Sharing the field among bonds: the XYZ model in a field on an infinite decorated chain of three sites per cell

Each site has a spin ½ with Pauli matrices X, Y, Z, and a string is a product of these. H is the sum of h over all shifts of the site numbers by multiples of 3. Enclose the ground-state energy per cell, e₀, for
  (a) h = −6X₁X₃ + 2Z₁Z₃ − 9X₂X₃ − 3Y₂Y₃ − Z₂Z₃ − 7X₂X₅ − Y₂Y₅ + Z₂Z₅ − 5X₃X₆ − 2Y₃Y₆ − Z₃Z₆ − 4Z₁ − 12Z₂ − 12Z₃
  (b) h = −2X₁X₃ − Y₁Y₃ − 2X₂X₃ − Y₂Y₃ − Z₂Z₃ − 2X₂X₅ − Y₂Y₅ − Z₂Z₅ − 5X₃X₆ + 2Z₃Z₆ − 8Z₁ − Z₂ − 8Z₃
  (c) h = −7X₁X₃ − 2Y₁Y₃ + 2Z₁Z₃ − 18X₂X₃ − 8Y₂Y₃ − 7X₂X₅ − 2Y₂Y₅ + 2Z₂Z₅ − 9X₃X₆ − 4Y₃Y₆ − 6Z₁ − 24Z₂ − 30Z₃
  (d) h = −2X₁X₃ − Y₁Y₃ + Z₁Z₃ − 3X₂X₃ − Y₂Y₃ − Z₂Z₃ − 5X₂X₅ − Y₂Y₅ − 3X₃X₆ − Y₃Y₆ + Z₃Z₆ − 6Z₁ − 2Z₂ − 8Z₃

Bounds are rounded outwards (lower ones down, upper ones up). Percentages come from the rounded numbers as printed.

(a) Giving each term its own lowest eigenvalue, e₀ ≥ −66. On one bond, ZZ = q = ±1 is conserved, so YY = −qXX and the second Z is q times the first. That leaves two anticommuting strings, so xXX + yYY + zZZ with fields −b and −b′ has the lowest level qz − √((x − qy)² + (b + qb′)²), listed below for q = 1 and then −1. Each site's field may be divided among its bonds so as to raise the total. Split h, up to shifts, into the left sides of
  −6X₁X₃ + 2Z₁Z₃ − 4Z₁ − 4Z₃ ≥ min(2 − √(6² + 8²), −2 − √(6² + 0²)) = −8
  −9X₂X₃ − 3Y₂Y₃ − Z₂Z₃ − 4Z₂ − 4Z₃ ≥ min(−1 − √(6² + 8²), 1 − √(12² + 0²)) = −11
  −7X₂X₅ − Y₂Y₅ + Z₂Z₅ − 4Z₂ − 4Z₅ ≥ min(1 − √(6² + 8²), −1 − √(8² + 0²)) = −9
  −5X₃X₆ − 2Y₃Y₆ − Z₃Z₆ − 2Z₃ − 2Z₆ ≥ min(−1 − √(3² + 4²), 1 − √(7² + 0²)) = −6
So e₀ ≥ −34.

Both values of q tie on every bond, as these fields are tuned to make a product state exact. With ⟨Z⟩ = 1/2 and ⟨X⟩ = √3/2 on every site, ⟨h⟩ = −27·(3/4) + 1/4 − 28·(1/2) = −34. The bounds meet, so e₀ = −34.

(b) Term by term, e₀ ≥ −35. Split h, up to shifts, into the left sides of
  −2X₁X₃ − Y₁Y₃ − 8Z₁ − (1/2)Z₃ ≥ min(−√(1² + (17/2)²), −√(3² + (15/2)²)) = −√293/2
  −2X₂X₃ − Y₂Y₃ − Z₂Z₃ − (1/2)Z₂ ≥ min(−1 − √(1² + (1/2)²), 1 − √(3² + (1/2)²)) = −1 − √5/2
  −2X₂X₅ − Y₂Y₅ − Z₂Z₅ − (1/2)Z₂ ≥ −1 − √5/2
  −5X₃X₆ + 2Z₃Z₆ − (7/2)Z₃ − 4Z₆ ≥ min(2 − √(5² + (15/2)²), −2 − √(5² + (1/2)²)) = −2 − √101/2
So e₀ ≥ −4 − √5 − √101/2 − √293/2 ≥ −19.8197.

For an upper bound, take these blocks side by side (unnormalized, with Z = 1 on ↑), repeated every three sites:
  7|↑⟩ + |↓⟩ on site 1, with ⟨X₁⟩ = 7/25, ⟨Y₁⟩ = 0, ⟨Z₁⟩ = 24/25
  3|↑⟩ + 2|↓⟩ on site 2, with ⟨X₂⟩ = 12/13, ⟨Y₂⟩ = 0, ⟨Z₂⟩ = 5/13
  5|↑⟩ + 3|↓⟩ on site 3, with ⟨X₃⟩ = 15/17, ⟨Y₃⟩ = 0, ⟨Z₃⟩ = 8/17
A term's mean is the product of its parts' means in the blocks. This gives ⟨h⟩ = −2·(7/25)·(15/17) − 2·(12/13)·(15/17) − (5/13)·(8/17) − 2·(12/13)·(12/13) − (5/13)·(5/13) − 5·(15/17)·(15/17) + 2·(8/17)·(8/17) − 8·(24/25) − 5/13 − 8·(8/17) ≤ −19.4352.

Hence −19.8197 ≤ e₀ ≤ −19.4352, a gap of 2.0% of the trial energy's depth below the spectrum's mean (at 0). A ring of 12 sites gives −19.469 (uncertified).

(c) Term by term, e₀ ≥ −121. Split h, up to shifts, into the left sides of
  −7X₁X₃ − 2Y₁Y₃ + 2Z₁Z₃ − 6Z₁ − 6Z₃ ≥ min(2 − √(5² + 12²), −2 − √(9² + 0²)) = −11
  −18X₂X₃ − 8Y₂Y₃ − 12Z₂ − 12Z₃ ≥ min(−√(10² + 24²), −√(26² + 0²)) = −26
  −7X₂X₅ − 2Y₂Y₅ + 2Z₂Z₅ − 6Z₂ − 6Z₅ ≥ −11
  −9X₃X₆ − 4Y₃Y₆ − 6Z₃ − 6Z₆ ≥ min(−√(5² + 12²), −√(13² + 0²)) = −13
So e₀ ≥ −61.

With ⟨Z⟩ = 2/3 and ⟨X⟩ = √5/3 on every site, ⟨h⟩ = −41·(5/9) + 4·(4/9) − 60·(2/3) = −61. The bounds meet, so e₀ = −61.

(d) Term by term, e₀ ≥ −36. Split h, up to shifts, into the left sides of
  −2X₁X₃ − Y₁Y₃ + Z₁Z₃ − 6Z₁ − (3/2)Z₃ ≥ min(1 − √(1² + (15/2)²), −1 − √(3² + (9/2)²)) = 1 − √229/2
  −3X₂X₃ − Y₂Y₃ − Z₂Z₃ − Z₃ ≥ min(−1 − √(2² + 1²), 1 − √(4² + 1²)) = −1 − √5
  −5X₂X₅ − Y₂Y₅ − Z₂ − Z₅ ≥ min(−√(4² + 2²), −√(6² + 0²)) = −6
  −3X₃X₆ − Y₃Y₆ + Z₃Z₆ − (5/2)Z₃ − 3Z₆ ≥ min(1 − √(2² + (11/2)²), −1 − √(4² + (1/2)²)) = −1 − √65/2
So e₀ ≥ −7 − √5 − √65/2 − √229/2 ≥ −20.8336.

For an upper bound, take these blocks side by side, repeated every three sites:
  6|↑⟩ + |↓⟩ on site 1, with ⟨X₁⟩ = 12/37, ⟨Y₁⟩ = 0, ⟨Z₁⟩ = 35/37
  5|↑⟩ + 4|↓⟩ on site 2, with ⟨X₂⟩ = 40/41, ⟨Y₂⟩ = 0, ⟨Z₂⟩ = 9/41
  2|↑⟩ + |↓⟩ on site 3, with ⟨X₃⟩ = 4/5, ⟨Y₃⟩ = 0, ⟨Z₃⟩ = 3/5
This gives ⟨h⟩ = −2·(12/37)·(4/5) + (35/37)·(3/5) − 3·(40/41)·(4/5) − (9/41)·(3/5) − 5·(40/41)·(40/41) − 3·(4/5)·(4/5) + (3/5)·(3/5) − 6·(35/37) − 2·(9/41) − 8·(3/5) ≤ −19.6582.

Hence −20.8336 ≤ e₀ ≤ −19.6582, a gap of 6.0% of the trial energy's depth below the spectrum's mean (at 0). A ring of 12 sites gives −19.702.